Stability against breakup of p p μ⁻ μ⁻

Four point charges move in continuous three-dimensional space, with H = Σ pᵢ²/2mᵢ + Σᵢ<ⱼ qᵢqⱼ/rᵢⱼ and ħ = 1. Particles 1 to 4 are p, p, μ⁻, μ⁻, with charges +1, +1, −1, −1 and masses 8.88, 8.88, 1, 1 in muon masses, so that energies are in muonic hartree. Only Coulomb forces act, and nothing decays. E is the bottom of the spectrum, at zero total momentum, with identical particles symmetric in space. Labels such as 13 name groups of particles. Is there a bound state, and by how much?

All bounds are rounded outwards (lower ones down, upper ones up), with T and the required −V rounded up. Percentages come from the printed numbers and, except the first trial function's, are rounded down.

By the HVZ theorem the continuum starts at the lowest breakup into two fragments. A trial energy proves binding only against lower bounds on those. A fragment with no attraction counts as 0, and a pair with attraction −g/r and ν = 1/mᵢ + 1/mⱼ has −g²/(2ν). Triples are bounded below by a verified local energy (Barta) or by their pairs. Upper bounds come from Gaussians or from their own breakups. Rounded outwards:
13 (p μ⁻), 14, 23, 24: g = 1, ν = 1/8.88 + 1, energy [−0.44940, −0.44939]
123 (p p μ⁻), 124: [−0.49590, −0.49438], at least 10% below its pair 13
134 (p μ⁻ μ⁻), 234: [−0.47442, −0.47186], at least 4.9% below its pair 13

The breakups, up to symmetry, are:
fragments | their charges | energy
13 + 24 | 0, 0 | [−0.89880, −0.89878]
123 + 4 | +1, −1 | [−0.49590, −0.49438]
134 + 2 | −1, +1 | [−0.47442, −0.47186]
12 + 34 | +2, −2 | 0
The lowest is 13 + 24.

A first trial function is exp(−Σ aᵢⱼrᵢⱼ²), with a₁₃ = a₁₄ = a₂₃ = a₂₄ = 0.098 and the rest zero. Its kinetic energy is (3/2)Σaν ≈ (3/2)(4 × 0.098 × 1.113) ≈ 0.654. Each ⟨1/r⟩ is √(8/(πΩ)), where Ω is the pair's resistance in a network of conductances aᵢⱼ: Ω₁₂ = 10.20, Ω₁₃ = Ω₁₄ = Ω₂₃ = Ω₂₄ = 7.653, Ω₃₄ = 10.20. The potential energy is 0.4997 − 4 × 0.5768 + 0.4997 ≈ −1.308. The total, about −0.654, is 27% short of −0.89880.

Sums of such Gaussians, symmetrized and with every aᵢⱼ locally optimized as a random search adds terms, under a growing cap on their widths, give in ball arithmetic the upper bounds U. Margins are relative, and rounded down.
Gaussians | U | margin below −0.89880 | seconds
1 | −0.841 | −6.44% | 0.06
3 | −0.931 | 3.58% | 0.2
8 | −0.958 | 6.58% | 0.6
20 | −0.96461 | 7.32% | 2.2
60 | −0.96543 | 7.41% | 5.7
200 | −0.96547 | 7.41% | 21

U first passes −0.89880 with three Gaussians. The system is bound, by at least 0.0666. A separate comparison with the clamped-nuclei curve of H₂ gives E ≥ −1.0246, so the binding energy is at most 0.126.

In the last trial state (⟨1/r⟩ is rounded so as to raise the energy, and ⟨r⟩ is uncertified):
pairs | qᵢqⱼ | ⟨1/r⟩ | ⟨r⟩ | ⟨r⟩ of the pair alone
12 | +1 | 0.50034 | 2.34 | –
13, 14, 23, 24 | −1 | 0.71988 | 2.10 | 1.67
34 | +1 | 0.44826 | 2.88 | –
Its potential energy is thus V ≤ −1.9309, and its kinetic energy is found to be T ≤ 0.55522/m₁ + 0.55522/m₂ + 0.42022/m₃ + 0.42022/m₄. For other masses the same state, best dilated, gives E ≤ −V²/(4T). That proves binding if it's below each breakup whose fragments don't have opposite charges, since a 1/r tail binds any that do. For example:
change | T | E ≤ | those breakups ≥ | verdict
m₁ × 0.8 | 0.98113 | −0.9500 | −0.8877 (13 + 24) | bound
m₁ × 1.25 | 0.95299 | −0.9780 | −0.9081 (13 + 24) | bound
m₃ × 0.8 | 1.0706 | −0.8706 | −0.8164 (13 + 24) | bound
m₃ × 1.25 | 0.88145 | −1.0574 | −0.9973 (13 + 24) | bound
m₁ and m₂ × 0.8 | 0.99676 | −0.9351 | −0.8767 (13 + 24) | bound
m₁ and m₂ × 1.25 | 0.94048 | −0.9910 | −0.9174 (13 + 24) | bound
m₃ and m₄ × 0.8 | 1.1756 | −0.7928 | −0.7339 (13 + 24) | bound
m₃ and m₄ × 1.25 | 0.79741 | −1.1689 | −1.0958 (13 + 24) | bound
At the original masses it's enough that −V ≥ 1.8631 > √(4 × 0.96549 × 0.89880). The repulsions add up to at most 0.9486 and can only raise thresholds, so they could all be 7.1% stronger.

Suppose that only one level of the trial state's symmetry lay below ρ = −0.89880, which isn't proved. With the state's variance of 0.00659 and ρ − U ≥ 0.0666, Temple's inequality would give E ≥ −0.96547767 − 0.00659/0.0666 ≥ −1.0645, no better than −1.0246. A further calculation, which weights the residual by the inverse kinetic energy (Lehmann and Goerisch), would give −0.9655089. Without the hypothesis, this shows only that some level lies between that value and ρ.